A lower bound from an effective Hamiltonian: 4 electrons in 4 orbitals of CuN at 1.53 Å

CuN, with its nuclei 1.53 Å apart along z. We keep 4 electrons in 4 localized RHF/def2-SVP orbitals, and freeze the other 32. Filled in the mean field: 1 = σ(Cu–N), 2 = sp(N). Empty: 3 = p(N), 4 = σ*(Cu–N).
H = Σ h_pq E_pq + ½ Σ (pq|rs) (E_pq E_rs − δ_qr E_ps), where E_pq = a†_p↑ a_q↑ + a†_p↓ a_q↓. It is defined by these rounded integrals, in millihartree, with h_pq = h_qp and (pq|rs) = (qp|rs) = (rs|pq). Any others are small, and are set to zero.
h11 = −2327, h22 = −2366, h33 = −2112, h44 = −1109, h12 = −292, h14 = 399, h24 = −55
(11|11) = 675, (11|22) = 491, (11|33) = 581, (11|44) = 375, (22|22) = 747, (22|33) = 637, (22|44) = 298, (33|33) = 697, (33|44) = 340, (44|44) = 320
(12|12) = 21, (13|13) = 52, (14|14) = 82, (23|23) = 102, (24|24) = 18, (34|34) = 12
(11|12) = 47, (11|14) = −152, (11|24) = −10, (22|12) = −12, (22|14) = −130, (22|24) = 60, (33|12) = 34, (33|14) = −145, (33|24) = 16, (44|12) = 12, (44|14) = −30, (44|24) = −15
(12|14) = −16, (12|24) = −14, (13|23) = 43, (13|34) = −20, (14|24) = −7, (23|34) = −11

The aim is a lower bound on the lowest singlet level of one symmetry from a small matrix. The search is for the few configurations that have to be treated exactly. The exact low levels and their states were computed first, by diagonalization. No proof relies on them, but they were used to pose the problem, and help to choose the symmetry, where to start, which bounds to try or keep and when to stop. A ket such as |2u0d⟩ is the normalized, spin-adapted configuration with those occupations n1, n2, …, where u and d are single electrons that raise and lower the running spin by ½ (Condon–Shortley phases, creators in orbital order). Numbers are shown rounded, so 0.00 need not be exactly zero, and bounds are rounded outwards. Any number whose inputs aren't all shown comes from unrounded values, and a list of the lowest or largest may stop within a tie.

Setting up
Every term of H conserves the parity of n3. E₁ ≤ E₂ ≤ … are the levels of H on the 12 singlet configurations of 4 electrons with n3 even.
Measure energies from ⟨2200|H|2200⟩ = 2h11 + 2h22 + (11|11) + (22|22) + 4(11|22) − 2(12|12) = −2·2327 − 2·2366 + 675 + 747 + 4·491 − 2·21 = −6042. The mean field of |2200⟩, F_pq = h_pq + Σ_r n_r [(pq|rr) − ½(pr|rq)], has F11 = −691, F22 = −658, F33 = 170, F44 = 137 and F12 = −257, with the rest at most 1 in size.
The lowest diagonal energies:
  |2200⟩ at 0
  ⟨2u0d|H|2u0d⟩ = F44 − F22 − (22|44) + 2(24|24) = 137 + 658 − 298 + 2·18 = 533 (sp(N) → σ*)
  ⟨ud20|H|ud20⟩ = 2F33 − F11 − F22 + (33|33) + (11|22) − 2(11|33) − 2(22|33) + (12|12) + (13|13) + (23|23) = 2·170 + 691 + 658 + 697 + 491 − 2·581 − 2·637 + 21 + 52 + 102 = 616 (σ sp(N) → p(N)²)
  |u20d⟩ at 617

Round 1
Gershgorin's theorem, with positive weights w, comes from a square (w_g c_f ± w_f c_g)² in the amplitudes of each two coupled configurations. Outside a chosen model space, it puts H above the diagonal matrix G_f = H_ff − R_f/w_f, with R_f = Σ |H_fg| w_g over the others outside. If the model space has m configurations, then by min-max level m + 1 is at least the lowest row G_f.
Take |2200⟩ as the model space. To reach a target t, start at w = 1 and keep raising each weight to the first whole number above R_f/(H_ff − t).
Take the target t = 130, the best for the fold below of ten that were tried, each raised by bisection as far as limited weights allow. Three rows fall short, needing 604/403 = 1.5 for |2u0d⟩, 812/486 = 1.7 for |ud20⟩ and 621/487 = 1.3 for |u20d⟩. The weights settle at 8 for |ud20⟩; 7 for |2u0d⟩; 6 for |u20d⟩; 5 for |2020⟩ and |0220⟩; 3 for |ud02⟩ and |0202⟩; 2 for |0u2d⟩, |u02d⟩ and |2002⟩; 1 elsewhere. For example:
  |ud20⟩: 616 − (395·5 to |0220⟩ + 311·5 to |2020⟩ + 358 to 6 others)/8 = 130
Solving numerically puts the best energy e for the fold below near −83. For comparison, first take e = 0.
Let i and j run over a model space, and on the span of the other configurations let H be at least a diagonal matrix with entries b_f > e. Completing the square in their amplitudes folds them into the effective Hamiltonian M_ij = H_ij − Σ_f H_if H_fj/(b_f − e) (Löwdin's partitioning). As H − e has no more negative eigenvalues than M − e, and M falls as e rises, level k is at least the lesser of e and M's k-th eigenvalue.
Fold into |2200⟩, with b_f = G_f and e = 0. The largest terms:
  |2020⟩: coupling 102; H_ff = 756, b_f − e = 172
  |ud20⟩: coupling −61; H_ff = 616, b_f − e = 130
  |0220⟩: coupling 52; H_ff = 874, b_f − e = 142
  |0202⟩: coupling 82; H_ff = 1315, b_f − e = 450
Then:
  M11 = 0 − 102²/172 − 61²/130 − 52²/142 − … = −123.9
So E₁ ≥ −123.9. As e falls from 0, M rises at the rate Σ H_1f²/(b_f − e)² = 0.74 at first, so the two meet below −124/1.74 = −71, rounded up.
Fold into |2200⟩, with b_f = G_f and e = −83. The largest terms:
  |2020⟩: coupling 102; H_ff = 756, b_f − e = 255
  |ud20⟩: coupling −61; H_ff = 616, b_f − e = 213
  |0220⟩: coupling 52; H_ff = 874, b_f − e = 225
  |0202⟩: coupling 82; H_ff = 1315, b_f − e = 533
Then:
  M11 = 0 − 102²/255 − 61²/213 − 82²/533 − … = −83.62
So E₁ ≥ −83.7.
A configuration with the coupling v to M's eigenvector costs the bound v²/(b_f − e), against a second-order estimate of v²/(H_ff − e). Moving it into the model space should save about the difference, but moving in a low configuration may instead raise every b_f.
Candidates:
  |2020⟩: H_ff = 756, v = 102, cost 41, estimate 12
  |ud20⟩: H_ff = 616, v = −61, cost 17, estimate 5.3
  |0220⟩: H_ff = 874, v = 52, cost 12, estimate 2.8
Moving in each one, with a new scan of the targets for each:
  |2020⟩, with t = 0.5 H_ff − 150: E₁ ≥ −40.0
  |ud20⟩, with t = 130: E₁ ≥ −36.8
  |0220⟩, with t = 210: E₁ ≥ −63.2

Round 2
Take |2200⟩ and |ud20⟩ as the model space.
Take the target t = 130. Two rows fall short, needing 584/403 = 1.4 for |2u0d⟩ and 610/487 = 1.3 for |u20d⟩. The weights settle at 3 for |2u0d⟩ and |u20d⟩; 2 for |ud02⟩ and |0202⟩; 1 elsewhere. For example:
  |2u0d⟩: 533 − (231·3 to |u20d⟩ + 115·2 to |ud02⟩ + 260 to 5 others)/3 = 139
Fold into |2200⟩ and |ud20⟩, with b_f = G_f and e = −36.8. The largest terms:
  |2u0d⟩: couplings 1.4, 20; H_ff = 533, b_f − e = 175
  |2020⟩: couplings 102, −311; H_ff = 756, b_f − e = 576
  |u02d⟩: couplings 0, −38; H_ff = 1314, b_f − e = 411
  |0220⟩: couplings 52, −395; H_ff = 874, b_f − e = 675
  |0202⟩: couplings 82, 0; H_ff = 1315, b_f − e = 596
Then:
  M11 = 0 − 102²/576 − 82²/596 − 52²/675 − … = −34.3
  M22 = 616 − 395²/675 − 311²/576 − 38²/411 − … = 210.2
  M12 = −60.8 + 102·311/576 + 52·395/675 − 9.9·12/472 + … = 24.2
M's lower triangle:
  |2200⟩: −34.3
  |ud20⟩: 24.2, 210.2
Its eigenvalues are −36.7 and 212.6. So E₁ ≥ −36.8.
The eigenvector for E₁ is (1.00, −0.10). Candidates:
  |2u0d⟩: H_ff = 533, v = −0.54, cost 0.002, estimate 0.001
  |2020⟩: H_ff = 756, v = 132, cost 30, estimate 22
  |u20d⟩: H_ff = 617, v = 0.34, cost 0.000, estimate 0.000
  |0220⟩: H_ff = 874, v = 90, cost 12, estimate 8.9
  |0202⟩: H_ff = 1315, v = 81.6, cost 11, estimate 4.9
Moving in each pair, with a new scan of the targets for each, but keeping equal weights where they do nearly as well:
  |2u0d⟩ and |2020⟩, with equal weights: E₁ ≥ −27.82
  |2u0d⟩ and |u20d⟩, with t = 690: E₁ ≥ −29.02
  |2u0d⟩ and |0220⟩, with equal weights: E₁ ≥ −30.03
  |2u0d⟩ and |0202⟩, with t = 550: E₁ ≥ −28.21
  |2020⟩ and |u20d⟩, with t = 370: E₁ ≥ −25.97
  |2020⟩ and |0220⟩, with t = 0.8 H_ff − 420: E₁ ≥ −27.13
  |2020⟩ and |0202⟩, with equal weights: E₁ ≥ −24.75
  |u20d⟩ and |0220⟩, with equal weights: E₁ ≥ −29.41
  |u20d⟩ and |0202⟩, with equal weights: E₁ ≥ −29.10
  |0220⟩ and |0202⟩, with equal weights: E₁ ≥ −30.31

Round 3
Take |2200⟩, |ud20⟩, |2020⟩ and |0202⟩ as the model space. Equal weights give:
  |2u0d⟩: 533 − (231 to |u20d⟩ + 115 to |ud02⟩ + 105 to |2002⟩ + 95 to 2 others) = −13
  |u20d⟩: 617 − (231 to |2u0d⟩ + 102 to |u02d⟩ + 43 to |0u2d⟩ + 60 to 3 others) = 181
The other six rows are at least 687. So E₅ ≥ −13.
Fold into |2200⟩, |ud20⟩, |2020⟩ and |0202⟩, with b_f = G_f and e = −24.75. The largest terms:
  |2u0d⟩: couplings 1.4, 20, −16, 23; H_ff = 533, b_f − e = 12
  |u20d⟩: couplings 1.4, 11, 0, 174; H_ff = 617, b_f − e = 206
  |ud02⟩: couplings 9.9, 12, 0, −386; H_ff = 1209, b_f − e = 712
  |u02d⟩: couplings 0, −38, −33, 0; H_ff = 1314, b_f − e = 733
  |0220⟩: couplings 52, −395, 21, 12; H_ff = 874, b_f − e = 765
  |0022⟩: couplings 0, −9.9, 82, 102; H_ff = 1953, b_f − e = 1669
Then:
  M11 = 0 − 52²/765 − 18²/1018 − 1.4²/12 − … = −4.17
  M22 = 616 − 395²/765 − 20²/12 − 38²/733 − … = 376.25
  M33 = 756 − 16²/12 − 82²/1669 − 33²/733 − … = 729.11
  M44 = 1315 − 386²/712 − 174²/206 − 23²/12 − … = 909.11
  M23 = −311.13 + 20·16/12 + 395·21/765 − 38·33/733 + … = −276.24
M's lower triangle:
  |2200⟩: −4.17
  |ud20⟩: −36.56, 376.25
  |2020⟩: 102.18, −276.237, 729.11
  |0202⟩: 82.34, −33.09, 23.983, 909.11
Its eigenvalues are −24.75, 225.87, 857.01 and 952.18. So E₁ ≥ −24.75.

A trial state for E₁
Let ψ be the normalized lowest state in a trial space of selected configurations, with the mean μ (an upper bound), the residual r = (H − μ)ψ and the variance σ² = |r|². Select |2200⟩, |ud20⟩, |2020⟩ and |0202⟩. Then μ = −19.2 and σ² = 2820. Here ψ = 0.99|2200⟩ − 0.11|2020⟩ − 0.06|0202⟩ + 0.04|ud20⟩.
The largest |r| are 34 on |ud02⟩, 33 on |0220⟩ and 16 on |0022⟩. Add all above 10, which takes the trial space from four to eight configurations. Then μ = −22.65 and σ² = 188.

Result
So E₁ lies in [−24.75, −22.6], a window of 2.15. Diagonalization gives E₁ = −23.151 and E₂ = 212 (computed).

A second case: 8 electrons in 6 orbitals of CuN at 3.65 Å

CuN, with its nuclei 3.65 Å apart along z. We keep 8 electrons in 6 atom-centred combinations of RHF/def2-SVP orbitals, and freeze the other 28. They are 1 = s(Cu), 2 = p(N→Cu), 3 = dyz(Cu), 4 = dx²−y²(Cu), 5 = py(N), 6 = px(N).
Now H has these integrals:
h11 = −2116, h22 = −2484, h33 = −4115, h44 = −4109, h55 = −2454, h66 = −2511, h12 = 37, h14 = 2, h35 = 3
(11|11) = 277, (11|22) = 158, (11|33) = 363, (11|44) = 363, (11|55) = 148, (11|66) = 148, (22|22) = 646, (22|33) = 155, (22|44) = 153, (22|55) = 589, (22|66) = 614, (33|33) = 1021, (33|44) = 942, (33|55) = 144, (33|66) = 144, (44|44) = 1020, (44|55) = 142, (44|66) = 143, (55|55) = 667, (55|66) = 626, (66|66) = 728
(12|12) = 3, (13|13) = 6, (14|14) = 6, (25|25) = 33, (26|26) = 35, (34|34) = 39, (56|56) = 35
(11|12) = −3, (22|12) = −10, (33|12) = −9, (44|12) = −10, (55|12) = −10, (66|12) = −11

The aim is a lower bound on the lowest singlet level of one symmetry from a small matrix. The search is for the few configurations that have to be treated exactly. Again the exact levels and states were used to pose the problem, and help to choose the symmetry, where to start, which bounds to try or keep and when to stop.

Setting up
Every term of H conserves the parity of n6 and of n3 + n5. E₁ ≤ E₂ ≤ … are the levels of H on the 20 singlet configurations of 8 electrons with n6 odd and n3 + n5 odd.
Measure energies from ⟨ud22ud|H|ud22ud⟩ = −14793. The mean field of |ud22ud⟩ has F11 = −85, F22 = −219.5, F33 = −446, F44 = −446, F55 = −219.5, F66 = −220 and F12 = −28.5, with the rest at most 3 in size.
The lowest diagonal energies:
  ⟨uu22dd|H|uu22dd⟩ = −2(12|12) + (25|25) + (26|26) − 2(56|56) = −2·3 + 33 + 35 − 2·35 = −8
  |ud22ud⟩ at 0
  ⟨2u2udd|H|2u2udd⟩ = F11 − F44 + ½(11|11) − (11|44) − 1.5(12|12) + ½(14|14) + (25|25) + (26|26) − 2(56|56) = −85 + 446 + ½·277 − 363 − 1.5·3 + ½·6 + 33 + 35 − 2·35 = 133 (dx²−y²(Cu) → s(Cu))
  |2u2dud⟩ at 135

Round 1
Take |ud22ud⟩ as the model space.
Take the target t = −10, the best for the fold below of nine that were tried, each raised by bisection as far as limited weights allow. One row falls short, needing 5/2 = 2.5 for |uu22dd⟩. The weights settle at 3 for |uu22dd⟩; 1 elsewhere. For example:
  |uu22dd⟩: −8 − (3 to |uud22d⟩ + 2 to |2u2udd⟩)/3 = −10
Fold into |ud22ud⟩, with b_f = G_f and e = −16. This e is a round value near the best one, which was found numerically. The largest terms:
  |2022ud⟩: coupling −35; H_ff = 435, b_f − e = 445
  |uu22dd⟩: coupling 1.7; H_ff = −8, b_f − e = 6.3
  |udu22d⟩: coupling −3; H_ff = 363.5, b_f − e = 258
  |0222ud⟩: coupling −45; H_ff = 166, b_f − e = 161
Then:
  M11 = 0 − 45²/161 − 35²/445 − 1.7²/6.3 − … = −16.06
So E₁ ≥ −16.06.
Candidates:
  |2u2udd⟩: H_ff = 133, v = 0, cost 0, estimate 0
  |uu22dd⟩: H_ff = −8, v = 1.732, cost 0.47, estimate 0.375
  |0222ud⟩: H_ff = 166, v = −45, cost 13, estimate 11
Moving in each one, with a new scan of the targets for each, but keeping equal weights where they do nearly as well:
  |2u2udd⟩, with equal weights: E₁ ≥ −16.16
  |uu22dd⟩, with equal weights: E₁ ≥ −15.97
  |0222ud⟩, with t = −10: E₁ ≥ −14.69

Round 2
Take |ud22ud⟩ and |0222ud⟩ as the model space.
Take the target t = −10. One row falls short, needing 5/2 = 2.5 for |uu22dd⟩. The weights settle at 3 for |uu22dd⟩; 1 elsewhere. For example:
  |uu22dd⟩: −8 − (3 to |uud22d⟩ + 2 to |2u2udd⟩)/3 = −10
Fold into |ud22ud⟩ and |0222ud⟩, with b_f = G_f and e = −14.69. The largest terms:
  |2202ud⟩: couplings 0, 6; H_ff = 1192, b_f − e = 1165
  |2u2dud⟩: couplings −2, 0; H_ff = 135, b_f − e = 119
  |2022ud⟩: couplings −35, 3; H_ff = 435, b_f − e = 447
  |uu22dd⟩: couplings 1.7, 0; H_ff = −8, b_f − e = 5.0
  |udu22d⟩: couplings −3, 0; H_ff = 363.5, b_f − e = 257
Then:
  M11 = 0 − 35²/447 − 1.7²/5.0 − 3²/257 − … = −3.46
  M22 = 166 − 6²/1165 − 6²/1165 − 2.8²/384 − … = 165.89
  M12 = −45.25 + 35·3/447 = −45.02
M's lower triangle:
  |ud22ud⟩: −3.464
  |0222ud⟩: −45.02, 165.89
Its eigenvalues are −14.69 and 177.11. So E₁ ≥ −14.69.
The eigenvector for E₁ is (0.97, 0.24). Candidates:
  |2u2udd⟩: H_ff = 133, v = 0, cost 0, estimate 0
  |2022ud⟩: H_ff = 435, v = −33.6, cost 2.5, estimate 2.5
  |uu22dd⟩: H_ff = −8, v = 1.68, cost 0.56, estimate 0.42
  |udu22d⟩: H_ff = 363.5, v = −2.9, cost 0.033, estimate 0.022
Moving in each pair, with a new scan of the targets for each, but keeping equal weights where they do nearly as well:
  |2u2udd⟩ and |2022ud⟩, with t = −10: E₁ ≥ −14.66
  |2u2udd⟩ and |uu22dd⟩, with equal weights: E₁ ≥ −14.56
  |2u2udd⟩ and |udu22d⟩, with t = −10: E₁ ≥ −14.67
  |2022ud⟩ and |uu22dd⟩, with equal weights: E₁ ≥ −14.55
  |2022ud⟩ and |udu22d⟩, with t = −10: E₁ ≥ −14.67
  |uu22dd⟩ and |udu22d⟩, with t = 120: E₁ ≥ −14.55

Round 3
Take |ud22ud⟩, |0222ud⟩, |2022ud⟩ and |uu22dd⟩ as the model space. Equal weights give:
  |2u2udd⟩: 133 − (25 to |u22udd⟩ + 2.6 to |2udu2d⟩ + 1.7 to |2u2dud⟩ + 1.5 to |2uud2d⟩) = 102
  |2u2dud⟩: 135 − (25 to |u22dud⟩ + 2.6 to |2uud2d⟩ + 1.7 to |2u2udd⟩ + 1.5 to |2udu2d⟩) = 104
  |20u22d⟩: 169 − (37 to |udu22d⟩ + 33 to |22u20d⟩ + 3 to |02u22d⟩) = 96
The other 13 rows are at least 128. So E₅ ≥ 96.
Fold into |ud22ud⟩, |0222ud⟩, |2022ud⟩ and |uu22dd⟩, with b_f = G_f and e = −14.55. The largest terms:
  |2220ud⟩: couplings 0, 6, 0, 0; H_ff = 1195, b_f − e = 1165
  |2202ud⟩: couplings 0, 6, 0, 0; H_ff = 1192, b_f − e = 1165
  |2u2udd⟩: couplings 0, 0, 0, 2; H_ff = 133, b_f − e = 117
  |2u2dud⟩: couplings −2, 0, 0, 0; H_ff = 135, b_f − e = 119
  |20u22d⟩: couplings 0, 0, −3, 0; H_ff = 169, b_f − e = 111
  |udu22d⟩: couplings −3, 0, 0, 0; H_ff = 363.5, b_f − e = 256
Then:
  M11 = 0 − 3²/256 − 2²/119 = −0.07
  M22 = 166 − 6²/1165 − 6²/1165 − 2.8²/384 − … = 165.91
  M33 = 435 − 3²/111 = 434.92
  M44 = −8 − 2²/117 − 3²/375 = −8.06
M's lower triangle:
  |ud22ud⟩: −0.07
  |0222ud⟩: −45.25, 165.91
  |2022ud⟩: −35.36, 3.00, 434.92
  |uu22dd⟩: 1.73, 0.00, 0.00, −8.06
Its eigenvalues are −14.54, −7.63, 176.93 and 437.94. So E₁ ≥ −14.55.

A trial state for E₁
Select |ud22ud⟩, |0222ud⟩, |2022ud⟩ and |uu22dd⟩. Then μ = −14.48 and σ² = 17.1. Here ψ = 0.94|ud22ud⟩ − 0.25|uu22dd⟩ + 0.23|0222ud⟩ + 0.07|2022ud⟩.
The largest |r| are 2.8 on |udu22d⟩, 1.9 on |2u2dud⟩ and 1.4 on |2220ud⟩. Add all above 1, and then any whose new residuals are above it, which takes the trial space from four to 10 configurations. Then μ = −14.526 and σ² = 1.47.

Result
So E₁ lies in [−14.55, −14.52], a window of 0.03. Diagonalization gives E₁ = −14.53194 and E₂ = −8 (computed).